Stability against breakup of charges (+2, +1, −1, −1, −2) of masses (1, 1, 1, 1, 1) in a plane

Five point charges move in a continuous plane, with H = Σ pᵢ²/2mᵢ + Σᵢ<ⱼ qᵢqⱼ/rᵢⱼ and ħ = 1. Particles 1 to 5 have charges +2, +1, −1, −1, −2 and masses 1, 1, 1, 1, 1. E is the bottom of the spectrum, at zero total momentum, with identical particles symmetric in space. Labels such as 13 name groups of particles. Is there a bound state, and by how much?

All bounds are rounded outwards (lower ones down, upper ones up). Percentages come from the printed numbers and, except the first trial function's, are rounded down.

By the HVZ theorem the continuum starts at the lowest breakup into two fragments. A trial energy proves binding only against lower bounds on those. A fragment with no attraction counts as 0, and a pair with attraction −g/r and ν = 1/mᵢ + 1/mⱼ has −2g²/ν. Triples are bounded below by a verified local energy (Barta) or by their pairs, and quadruples by a splitting into triples. Upper bounds come from Gaussians or from their own breakups. Rounded outwards:
13, 14: g = 2, ν = 2, energy −4
15: g = 4, ν = 2, energy −16
23, 24: g = 1, ν = 2, energy −1
25: g = 2, ν = 2, energy −4
123, 124: [−4.0066, −4.0000], not shown to be below its pair 13
125: [−16.0620, −16.0001], at least 6.2×10⁻⁴% below its pair 15
134: [−6.0567, −6.0335], at least 50% below its pair 13
135, 145: [−16.0620, −16.0001], at least 6.2×10⁻⁴% below its pair 15
234: [−1.1297, −1.1215], at least 12% below its pair 23
235, 245: [−4.0066, −4.0000], not shown to be below its pair 25
1234: [−6.5016, −6.0767]
1235, 1245: [−17.6921, −17.0647]
1345: [−16.0767, −16.0001]
2345: [−4.0067, −4.0000]

The breakups, up to symmetry, are:
fragments | their charges | energy
234 + 15 | −1, 0 | [−17.1297, −17.1215]
1235 + 4 | 0, −1 | [−17.6921, −17.0647]
135 + 24 | −1, 0 | [−17.0620, −17.0001]
125 + 34 | +1, −2 | [−16.0620, −16.0001]
1345 + 2 | −2, +1 | [−16.0767, −16.0001]
134 + 25 | 0, −1 | [−10.0567, −10.0335]
235 + 14 | −2, +1 | [−8.0066, −8.0000]
1234 + 5 | +1, −2 | [−6.5016, −6.0767]
123 + 45 | +2, −3 | [−4.0066, −4.0000]
2345 + 1 | −3, +2 | [−4.0067, −4.0000]
345 + 12 | −4, +3 | 0
The threshold is in [−17.6921, −17.1215].

A first trial function is exp(−Σ aᵢⱼrᵢⱼ²), with a₁₃ = a₁₄ = 0.011, a₁₅ = 6.3, a₂₃ = a₂₄ = 0.16, a₂₅ = 0.011 and the rest zero. Its kinetic energy is Σaν ≈ (2 × 0.011 × 2 + 6.3 × 2 + 2 × 0.16 × 2 + 0.011 × 2) ≈ 13.31. Each ⟨1/r⟩ is √(2π/Ω), where Ω is the pair's resistance in a network of conductances aᵢⱼ: Ω₁₂ = 31.68, Ω₁₃ = Ω₁₄ = 33.58, Ω₁₅ = 0.1585, Ω₂₃ = Ω₂₄ = 5.979, Ω₂₅ = 31.73, Ω₃₄ = 11.70, Ω₃₅ = Ω₄₅ = 33.64. The potential energy is 2 × 0.4453 − 4 × 0.4326 − 4 × 6.296 − 2 × 1.025 − 2 × 0.4450 + 0.7328 + 4 × 0.4322 ≈ −26.50. The total, about −13.19, is 25% short of −17.6921.

Sums of such Gaussians, symmetrized and with every aᵢⱼ locally optimized as a random search adds terms, under a growing cap on their widths, give in ball arithmetic the upper bounds U. Margins are relative, and rounded down.
Gaussians | U | margin below −17.6921 | below −17.1215 (no proof) | seconds
1 | −13.42 | −24.2% | −21.7% | 0.09
4 | −16.79 | −5.10% | −1.94% | 0.4
12 | −17.07 | −3.52% | −0.301% | 1.2
35 | −17.1955 | −2.81% | 0.432% | 2.1
100 | −17.2443 | −2.54% | 0.717% | 4.6
300 | −17.2547 | −2.48% | 0.777% | 22

The best U is 0.13 below the fragments' own upper bound, but two upper bounds prove nothing. Binding stays unproved until 1235 + 4 can be shown to lie above −17.2547. A separate splitting of H into triples gives E ≥ −18.975, so the binding energy is at most 1.86.

In the last trial state (⟨1/r⟩ is rounded so as to raise the energy, and ⟨r⟩ is uncertified):
pairs | qᵢqⱼ | ⟨1/r⟩ | ⟨r⟩ | ⟨r⟩ of the pair alone
12 | +2 | 1.1823 | 1.55 | –
13, 14 | −2 | 1.1306 | 1.83 | 0.500
15 | −4 | 7.8202 | 0.259 | 0.250
23, 24 | −1 | 1.5191 | 1.45 | 1.00
25 | −2 | 1.3608 | 1.54 | 0.500
34 | +1 | 0.70793 | 2.17 | –
35, 45 | +2 | 0.99536 | 1.84 | –